A moment hierarchy for spins 1/2 on a trivalent cage of 4 quadrilaterals, 4 pentagons and 8 hexagons

All 28 sites have spin s = 1/2. H = Σ J Sᵢ·Sⱼ over 42 bonds:
J = 1 on the path 1–2–…–28, 1–4, 1–15, 2–17, 3–18, 5–19, 6–14, 7–21, 8–12, 9–23, 10–24, 11–25, 13–27, 16–28, 20–28, 22–26
It has 2.7×10⁸ states and 8 site symmetries. Enclose its ground-state energy E₀.

Bounds are rounded outwards (lower ones down, upper ones up). Gaps and percentages come from the printed bounds.

Luttinger–Tisza. As a matrix, J + diag(μ) ⪰ 0 for μ = 2.59 on {1,2,3,4,9,10,11,17,18,23,24,25}, 2.65 on {5,8,12,15,16,19,22,26} and 2.98 on {6,7,13,14,20,21,27,28}. Then H + ½Σ μSᵢ² is a sum of squares, and E₀ ≥ −½Σ μ s(s+1) = −½(12×2.59×0.75 + 8×2.65×0.75 + 8×2.98×0.75) ≥ −28.545. With s² instead, unentangled states have ⟨H⟩ ≥ −9.515.

Or split H into solvable pieces and their symmetry images, and add up the minima. S(A) sums the spins on the sites A:
  0.5 S₁·S(2,4,15) ≥ −0.5×(1/2)×(3/2 + 1) = −0.625 [8 images]
  0.5 S₂·S(1,3,17) ≥ −0.5×(1/2)×(3/2 + 1) = −0.625; likewise S₃·S(2,4,18), S₁₀·S(9,11,24) and S₂₄·S(10,23,25)
  0.5 S₅·S(4,6,19) ≥ −0.5×(1/2)×(3/2 + 1) = −0.625 [8 images]
  0.5 S₆·S(5,7,14) ≥ −0.5×(1/2)×(3/2 + 1) = −0.625 [8 images]
Pairs in several pieces get their full J: 2×0.5 = 1 on 1–2, 1–4, 1–15, 2–3, 5–6, 5–19, 6–7, 6–14 (and pairs equivalent by symmetry). So E₀ ≥ −8×0.625 − 4×0.625 − 8×0.625 − 8×0.625 = −17.5. Luttinger–Tisza's optimum would make 0.5 S₆·S(5,7,14) ≈ −1.12, below its minimum.

Singlets on 1–15, 2–17, 3–18, 4–5, 6–14, 7–21, 8–12, 9–23, 10–24, 11–25, 13–27, 16–28, 19–20, 22–26 give E₀ ≤ −14×0.75 = −10.5.

Matrix-product states of spin 0 keeping 10, 30, 100 and 300 multiplets (9 s) certify E₀ ≤ −15.066, −15.113, −15.114 and −15.114. From below, minimize ⟨H⟩ over moments that obey ⟨O†O⟩ ≥ 0 for O in a growing span of operators, and two commutator conditions that any ground state meets. Quadratics are Sᵢ·Sⱼ, Sᵢ×Sⱼ and the symmetric traceless tensors SᵢᵃSⱼᵇ. Gaps are relative to the best trial energy, −15.114:
  the identity and the 28 spins, which is Luttinger–Tisza with the best μ (56 moments, <0.1 s): E₀ ≥ −28.535, gap 89%
  + quadratics on the 42 bonds (397 moments, 0.1 s): E₀ ≥ −16.247, gap 7.5%
  + ⟨[H, Sᵢ·Sⱼ×Sₖ]⟩ = 0 on connected sites, where it needs no new moments (397 moments, 0.1 s): no equation qualifies yet, so no gain
  + ⟨[O†, [H, O]]⟩ ≥ 0 on bonds (408 moments, 0.2 s): E₀ ≥ −15.921, gap 5.3%
So −0.5687 ≤ E₀/28 ≤ −0.5397. Entanglement gains at least −9.515 + 15.114 = 5.599, and the enclosure's width, 0.807, is 14% of that.

The quadratics gain 12.288 in reaching −16.247. That bound barely changes without Sᵢ·Sⱼ, falls to −18.136 (15% of the gain lost) without Sᵢ×Sⱼ and barely changes without the tensors.

Uncertified mean ⟨Sᵢ·Sⱼ⟩ in the last relaxation (trial state in brackets), for 62 of the 378 pairs:
  distance 1: −0.356 (−0.317) on 8 pairs like 1–2, −0.437 (−0.502) on 4 pairs like 1–4, −0.335 (−0.259) on 8 pairs like 1–15, −0.454 (−0.493) on 2 pairs like 2–3, −0.387 (−0.407) on 8 pairs like 5–6, −0.387 (−0.369) on 4 pairs like 5–19, −0.387 (−0.332) on 4 pairs like 6–7
  distance 2: 0.207 (0.195) on 8 pairs like 1–3
  distance 3: −0.172 (−0.129) on 8 pairs like 1–6
  distance 4: 0.137 (0.075) on 8 pairs like 1–7
The pieces' gap of 16% arises as the trial state's unrounded correlations give 0.5 S₁·S(2,4,15) ≈ −0.54 against −0.625, 0.5 S₂·S(1,3,17) ≈ −0.56 against −0.625, 0.5 S₅·S(4,6,19) ≈ −0.52 against −0.625 and 0.5 S₆·S(5,7,14) ≈ −0.55 against −0.625.

With ⟨H⟩ at most the trial energy, quadratics and commutators certify that in any ground state ⟨Sᵢ·Sⱼ⟩, averaged over the 8 pairs like 1–15, is in [−0.556, −0.063], out of [−0.75, 0.25]. Likewise S(S+1) ≤ 22.3, so the total spin is at most 4.